Proving which isomer is lower: sulfur trioxide or triplet sulfur trioxide, in 6-31G

A. Sulfur trioxide (O₃S, SMILES O=S(=O)=O, with its heavy atoms numbered from the left). Its nuclei are fixed at these points, in Å:
O1 0 0 1.418
S 0 0 0
O3 −1.228 0 −0.709
O4 1.228 0 −0.709
We keep 24 electrons in 32 localized RHF/6-31G orbitals, and freeze 16 core electrons. They are 12 filled, 4 empty valence and 16 outer. Its Hartree–Fock energy is −621.55830 hartree.

B. Triplet sulfur trioxide (O₃S, SMILES O=S(=O)=O, with its heavy atoms numbered from the left). Its nuclei are fixed at these points, in Å:
O1 −0.707 0.188 −1.225
S 0 −0.282 0
O3 −0.707 0.188 1.225
O4 1.414 0.188 0
We keep 24 electrons in 32 localized ROHF/6-31G orbitals of the triplet, and freeze 16 core electrons. They are 11 filled, 2 half filled, 3 empty valence and 16 outer. Its Hartree–Fock energy is −621.59456 hartree.

Each has a Hamiltonian H in its orbitals, defined by its integrals rounded to doubles. Let E(A) and E(B) be their lowest energies as a singlet and a triplet respectively, in this finite basis and not the continuum. They are in millihartree, each measured from its own Hartree–Fock energy as rounded above. Hartree–Fock means the solution that our iterations reach, which need not be the lowest. Bounds are proved, rounding errors included, and other numbers are only computed. The bounds on each energy are rounded outwards, and their sums and differences come from the printed numbers. A solve can stop short of its optimum, usually by under 0.1 millihartree, so two solves of the same program can differ slightly. We want the change in total energy from A to B, with the nuclei fixed. Hartree–Fock puts it at −36.26, so it is D = −36.26 + E(B) − E(A).

To gauge the correlation, we look at some of the strongest pair excitations, which move both electrons of a filled orbital i to an empty one a. Each couples to Hartree–Fock by K = (ia|ia) and lies Δ above it, so mixing in that one alone changes the energy by Δ/2 − √(Δ²/4 + K²).
A. Pair excitations: πy(S–O4) → py(O1) − py(S) + py(O3) + py(O4) has K = 99 and Δ = 995, which give −9.8; σ(O1–S) → σ*(O1–S) has K = 148 and Δ = 2460, which give −8.9.
B. Pair excitations: σ(S–O3) → σ*(S–O3) has K = 147 and Δ = 2085, which give −10.3; σ(O1–S) → σ*(O1–S) has K = 137 and Δ = 2264, which give −8.3.

A lower bound L comes from a semidefinite program that writes H − L as a sum of squares, plus terms that vanish at this electron number and spin. The P, Q and G conditions supply the squares O†O in which O is a sum of terms a_p a_q (P), of terms a†_p a†_q (Q), or of terms a†_p a_q and a constant (G). The T2′ condition supplies (C + u)†(C + u) + (C + v)(C + v)†, whose three-body parts cancel. Here C is a sum of cubic terms a†_p a_q a_r, and u and v are sums of single annihilators. For a singlet we use the doublet part of T2′, in which C has spin ½, and otherwise its terms that change S_z by ½, in the state with S_z = S. The dual program minimizes the energy over one- and two-electron density matrices that give the vanishing terms a zero mean and no allowed square a negative one. No real state need have these relaxed density matrices. A square's mean is a quadratic form in its coefficients, so each condition says that this form's matrix has no negative eigenvalue. To write it, we normal-order the terms with respect to Hartree–Fock, and count distinct products of spin-orbital operators as orthonormal.

Upper bounds come from selected-CI trial states. For each energy we try two or more choices of orbitals and starting point, suggested by a rough solve with T2′ in full, and keep the most promising.

Errors don't cancel when we bound each energy separately: a lower bound on D needs lower bounds on the energies that it adds and upper bounds on those that it subtracts. We first compute a series of bounds on each energy, from cheap to costly. To see which of them matter for D, we then start from the cheapest and bring in the others one at a time. Each step goes where the slack is, as judged from the bounds already in use. We estimate each energy as its trial state's plus the second-order perturbation correction, and a bound's slack as its distance from that estimate. If a lower bound passes the estimate, we measure the slack from that bound instead. Where a second-order correction has too many terms to sum, we estimate it from a random sample of them. Until the sign of D is proved, we aim to prove the sign of its present estimate. A lower bound is raised by allowing T2′ on more index triples pqr, with any u and v. Occupied means filled or half filled in Hartree–Fock, and outer orbitals are the empty ones beyond the valence shells. We give the lowest eigenvalue of that T2′ matrix at the previous lower bound's relaxed density matrices, in thousandths. A negative eigenvalue is a violation, and any above −0.05 is shown as 0.

We start with the smallest trial states, and the lower bounds from P, Q and G alone:
energy | determinants | in | upper bound | correction | estimate | lower bound
E(A) | 2,000 | localized orbitals | −365.52 | −93.76 | −459.28 | −611.81
E(B) | 3,000 | natural orbitals | −206.32 | −273.00 | −479.32 | −592.14
So D ≥ −36.26 − 592.14 + 365.52 = −262.88 and D ≤ −36.26 − 206.32 + 611.81 = 369.23, and we estimate D ≈ −56.30.

Step 1, aiming to prove D < 0. The slack that we can reduce is 152.53 below E(A) and 273.00 above E(B).
We take the next trial state for E(B), of about 30,000 determinants. Then E(B) ≤ −331.43, which gains 125.11, and the correction of −130.56 makes the estimate −461.99.
So D ≤ −36.26 − 331.43 + 611.81 = 244.12.

Step 2, aiming to prove D < 0. The slack that we can reduce is 152.53 below E(A) and 130.56 above E(B).
We take the next lower bound on E(A), which allows T2′ on the 10368 triples with at least two indices occupied, where the lowest eigenvalue is −35.0. Then E(A) ≥ −546.33, which gains 65.48.
So D ≤ −36.26 − 331.43 + 546.33 = 178.64.

Step 3, aiming to prove D < 0. The slack that we can reduce is 87.05 below E(A) and 130.56 above E(B).
We take the next trial state for E(B), of about 600,000 determinants. Then E(B) ≤ −390.34, which gains 58.91, and the correction of −50.48 makes the estimate −440.82.
So D ≤ −36.26 − 390.34 + 546.33 = 119.73.

Step 4, aiming to prove D < 0. The slack that we can reduce is 87.05 below E(A) and 50.48 above E(B).
We take the next lower bound on E(A), which allows T2′ on the 19968 triples with q or r occupied, where the lowest eigenvalue is −8.6. Then E(A) ≥ −507.55, which gains 38.78.
So D ≤ −36.26 − 390.34 + 507.55 = 80.95.

Step 5, aiming to prove D < 0. The slack that we can reduce is 48.27 below E(A) and 50.48 above E(B).
We take the next trial state for E(B), of about 1.7 million determinants. Then E(B) ≤ −402.10, which gains 11.76, and the correction of −39.87 makes the estimate −441.97.
So D ≤ −36.26 − 402.10 + 507.55 = 69.19.

Step 6, aiming to prove D < 0. The slack that we can reduce is 48.27 below E(A).
We take the next lower bound on E(A), which allows T2′ on all 32768 triples, where the lowest eigenvalue is −5.1. Then E(A) ≥ −488.58, which gains 18.97.
So D ≤ −36.26 − 402.10 + 488.58 = 50.22.

We have no more bounds that could help to prove D < 0. We narrow the interval from its other side.

Step 7. The slack that we can reduce is 93.76 above E(A) and 150.17 below E(B).
We take the next lower bound on E(B), which allows T2′ on the 11830 triples with at least two indices occupied, where the lowest eigenvalue is −73.2. Then E(B) ≥ −504.94, which gains 87.20.
So D ≥ −36.26 − 504.94 + 365.52 = −175.68.

Step 8. The slack that we can reduce is 93.76 above E(A) and 62.97 below E(B).
We take the next trial state for E(A), of about 20,000 determinants. Then E(A) ≤ −421.17, which gains 55.65, and the correction of −55.37 makes the estimate −476.54.
So D ≥ −36.26 − 504.94 + 421.17 = −120.03.

Step 9. The slack that we can reduce is 55.37 above E(A) and 62.97 below E(B).
We take the next lower bound on E(B), which allows T2′ on the 21216 triples with q or r occupied, where the lowest eigenvalue is −11.2. Then E(B) ≥ −467.05, which gains 37.89.
So D ≥ −36.26 − 467.05 + 421.17 = −82.14.

Step 10. The slack that we can reduce is 55.37 above E(A) and 25.08 below E(B).
We take the next trial state for E(A), of about 100,000 determinants. Then E(A) ≤ −441.85, which gains 20.68, and the correction of −37.65 makes the estimate −479.50.
So D ≥ −36.26 − 467.05 + 441.85 = −61.46.

We now estimate D ≈ 1.27.

Step 11, aiming to prove D > 0. The slack that we can reduce is 37.65 above E(A) and 25.08 below E(B).
We take the next trial state for E(A), of about 500,000 determinants. Then E(A) ≤ −458.35, which gains 16.50, and the correction of −22.72 makes the estimate −481.07.
So D ≥ −36.26 − 467.05 + 458.35 = −44.96.

Step 12, aiming to prove D > 0. The slack that we can reduce is 22.72 above E(A) and 25.08 below E(B).
We take the next lower bound on E(B), which allows T2′ on all 32768 triples, where the lowest eigenvalue is −3.8. Then E(B) ≥ −451.64, which gains 15.41.
So D ≥ −36.26 − 451.64 + 458.35 = −29.55.

Step 13, aiming to prove D > 0. The slack that we can reduce is 22.72 above E(A).
We take the next trial state for E(A), of about 2.6 million determinants. Then E(A) ≤ −470.09, which gains 11.74, and the correction of −11.53 makes the estimate −481.62.
So D ≥ −36.26 − 451.64 + 470.09 = −17.81.

In the end −17.81 ≤ D ≤ 50.22, which is about −11.2 to 31.5 kcal/mol, and its sign stays unproved. The estimated slack that remains is 16.63 in the lower bounds and 51.40 in the upper bounds.